Klein–Gordon levels of a spinless particle in the soft-core Coulomb potential, from both sides

In the continuum in two dimensions (ħ = c = 1, unit mass), (E − V)²ψ = (1 − ∇²)ψ with V = −2/√(r² + 25). Bound the lowest positive E for m = 0, |m| = 1 and |m| = 2. Errors are relative to the binding energy 1 − E.

Bounds are rounded outwards (lower ones down, upper ones up). Errors come from the printed numbers.

In each sector, and for any φ(r), completing a square gives 1 − ∇² ≥ M = 1 + φ′ + (2|m| + 1)φ/r − φ². A solution needs (E − V)² ≥ M somewhere, and V ≤ 0, so E ≥ inf L with L = V + √M. From above, a trial energy E < 1 is at or above the level once ⟨(E − V)²⟩ ≥ 1 + ⟨p²⟩ in some state, so any reduced radial function u gives E ≤ ⟨V⟩ + √(1 + ⟨p²⟩ − ⟨V²⟩ + ⟨V⟩²). From a simple start, and with coefficients from convex optimization, each step adds the term that does best and can be rounded and proved in interval arithmetic, with near ties going to the shorter formula. A few of the others, picked by rank, are compared with it, using unrounded and uncertified optima. The tables give L at a few radii, the lower bound's error, and the time to round and prove it. Errors are measured from the middle of a validated node count's interval.

Take m = 0.
1. With φ = 0.2, M = 0.2/r + 0.96 and L ≥ 0.658, tightest at r ≈ 2.0.
2. Adding r/(100 + r²) removes 96% of the error. That gain would be 98% as large with r/√(25 + r²) and 39% with 1/(1 + r). With φ = 0.014 + 9.7r/(100 + r²), M = 0.014/r + 0.999804 + 19.4/(100 + r²) − 0.2716r/(100 + r²) − 113.49r²/(100 + r²)² and L ≥ 0.6987, tightest at r ≈ 1.5 and 6.2.
3. Adding r/√(25 + r²) removes 77% of the error. That gain would be 87% as large with r/(25 + r²) and 47% with 1/(1 + r). With φ = 0.0005 + 5.3r/(100 + r²) + 0.2586r/√(25 + r²), φ′ + φ/r = 0.0005/r + 1060/(100 + r²)² + 0.2586(50 + r²)/(25 + r²)^(3/2) and L ≥ 0.70007, tightest at r ≈ 1.0 and 4.2.
4. Adding r/√(100 + r²) removes 91% of the error. That gain would be 84% as large with r/(25 + r²) and 9.5% with r/(2 + r). The constant drops out. With φ = 1.1r/(100 + r²) + 0.352r/√(25 + r²) + 0.2416r/√(100 + r²), φ′ + φ/r = 220/(100 + r²)² + 0.352(50 + r²)/(25 + r²)^(3/2) + 0.2416(200 + r²)/(100 + r²)^(3/2) and L ≥ 0.700437, tightest at r ≈ 2.1 and 5.9.
A node count gives 0.70047258 < E < 0.70047259.
step | L(0.3) | L(1.3) | L(2.7) | L(4.7) | L(8) | error | time
1 | 0.876 | 0.668 | 0.665 | 0.710 | 0.780 | 14% | 20 ms
2 | 0.7136 | 0.6988 | 0.7002 | 0.7000 | 0.7026 | 0.59% | 70 ms
3 | 0.70050 | 0.70010 | 0.70022 | 0.70014 | 0.70767 | 0.13% | 0.1 s
4 | 0.700505 | 0.700460 | 0.700446 | 0.700471 | 0.700827 | 0.012% | 0.2 s
u = √r e^(−0.29r) has ⟨p²⟩ = 0.0841, ⟨V⟩ ≈ −0.32977 and ⟨V²⟩ ≈ 0.11239, so the root is about 1.03945 and E ≤ 0.7097 (3.1%). u = √r e^(−0.628√(r² + 36)) has ⟨p²⟩ ≈ 0.083420315, ⟨V⟩ ≈ −0.339389354 and ⟨V²⟩ ≈ 0.117291855, so the root is about 1.039862296 and E ≤ 0.70047295 (0.00012%). The Schrödinger level, near 0.70231 with its rest mass, is too high by about 0.61%.

Take |m| = 1.
1. With φ = 0.4, M = 1.2/r + 0.84 and L ≥ 0.754, tightest at r ≈ 4.4.
2. Adding r/(100 + r²) removes 95% of the error. That gain would be 98% as large with e^(−0.2r). With φ = 0.03 + 8.37r/(100 + r²), M = 0.09/r + 0.9991 + 33.48/(100 + r²) − 0.5022r/(100 + r²) − 86.7969r²/(100 + r²)² and L ≥ 0.7779, tightest at r ≈ 2.8 and 6.2.
3. Adding e^(−0.2r) removes 54% of the error. That gain would be 85% as large with r/(5 + r). With φ = 0.4 + 2.84r/(100 + r²) − 0.3954e^(−0.2r), M = 1.2/r + 0.84 − 1.1862e^(−0.2r)/r + 0.3954e^(−0.2r) − 0.15634116e^(−0.4r) + 11.36/(100 + r²) − 2.272r/(100 + r²) + 2.245872r e^(−0.2r)/(100 + r²) − 13.7456r²/(100 + r²)² and L ≥ 0.77863, tightest at r ≈ 3.2 and 8.1.
A node count gives 0.7792563 < E < 0.7792564.
step | L(1) | L(3) | L(4.8) | L(7.2) | L(10) | error | time
1 | 1.036 | 0.771 | 0.755 | 0.775 | 0.801 | 11% | 20 ms
2 | 0.7940 | 0.7780 | 0.7783 | 0.7784 | 0.7872 | 0.61% | 60 ms
3 | 0.78869 | 0.77866 | 0.77923 | 0.77879 | 0.77957 | 0.28% | 0.1 s
u = r^(3/2) e^(−0.36r) has ⟨p²⟩ = 81/625 = 0.1296, ⟨V⟩ ≈ −0.27689 and ⟨V²⟩ ≈ 0.08066, so the root is about 1.06095 and E ≤ 0.7841 (2.2%). u = r^(3/2) e^(−0.527√(r² + 25)) has ⟨p²⟩ ≈ 0.1329588, ⟨V⟩ ≈ −0.2837342 and ⟨V²⟩ ≈ 0.0834023, so the root is about 1.0630436 and E ≤ 0.779310 (0.024%).

Take |m| = 2.
1. With φ = 0.4, M = 2/r + 0.84 and L ≥ 0.827, tightest at r ≈ 6.1.
2. Adding e^(−0.2r) removes 92% of the error. That gain would be 97% as large with r e^(−0.5r). With φ = 0.507 − 0.457e^(−0.2r), M = 2.535/r + 0.742951 − 2.285e^(−0.2r)/r + 0.554798e^(−0.2r) − 0.208849e^(−0.4r) and L ≥ 0.8386, tightest at r ≈ 5.1 and 14.
3. Adding r/√(25 + r²) removes 77% of the error. That gain would be 84% as large with r e^(−0.2r). With φ = 0.3 − 0.3e^(−0.2r) + 0.2056r/√(25 + r²), M = 1.5/r + 0.91 − 1.5e^(−0.2r)/r + 0.24e^(−0.2r) + 1.2336/√(25 + r²) − 0.12336r/√(25 + r²) − 0.09e^(−0.4r) + 0.12336r e^(−0.2r)/√(25 + r²) − 0.04227136r²/(25 + r²) − 0.2056r²/(25 + r²)^(3/2) and L ≥ 0.83936, tightest at r ≈ 5.3 and 11.
A node count gives 0.8395845 < E < 0.8395846.
step | L(3) | L(4.7) | L(7) | L(9.9) | L(10) | error | time
1 | 0.884 | 0.834 | 0.829 | 0.840 | 0.841 | 7.8% | 20 ms
2 | 0.84507 | 0.83870 | 0.83928 | 0.83936 | 0.83934 | 0.61% | 90 ms
3 | 0.84132 | 0.83943 | 0.83947 | 0.83942 | 0.83941 | 0.14% | 0.1 s
u = r^(5/2) e^(−0.39r) has ⟨p²⟩ = 0.1521, ⟨V⟩ ≈ −0.230052 and ⟨V²⟩ ≈ 0.056365, so the root is about 1.071755 and E ≤ 0.8418 (1.4%). u = r^(5/2) e^(−0.486√(r² + 25)) has ⟨p²⟩ ≈ 0.1523027, ⟨V⟩ ≈ −0.2325493 and ⟨V²⟩ ≈ 0.0568296, so the root is about 1.0721718 and E ≤ 0.839623 (0.024%).

Without the node counts, the best bounds above put the steps from one of these levels to the next between 0.07815 and 0.07888, and between 0.06005 and 0.06100.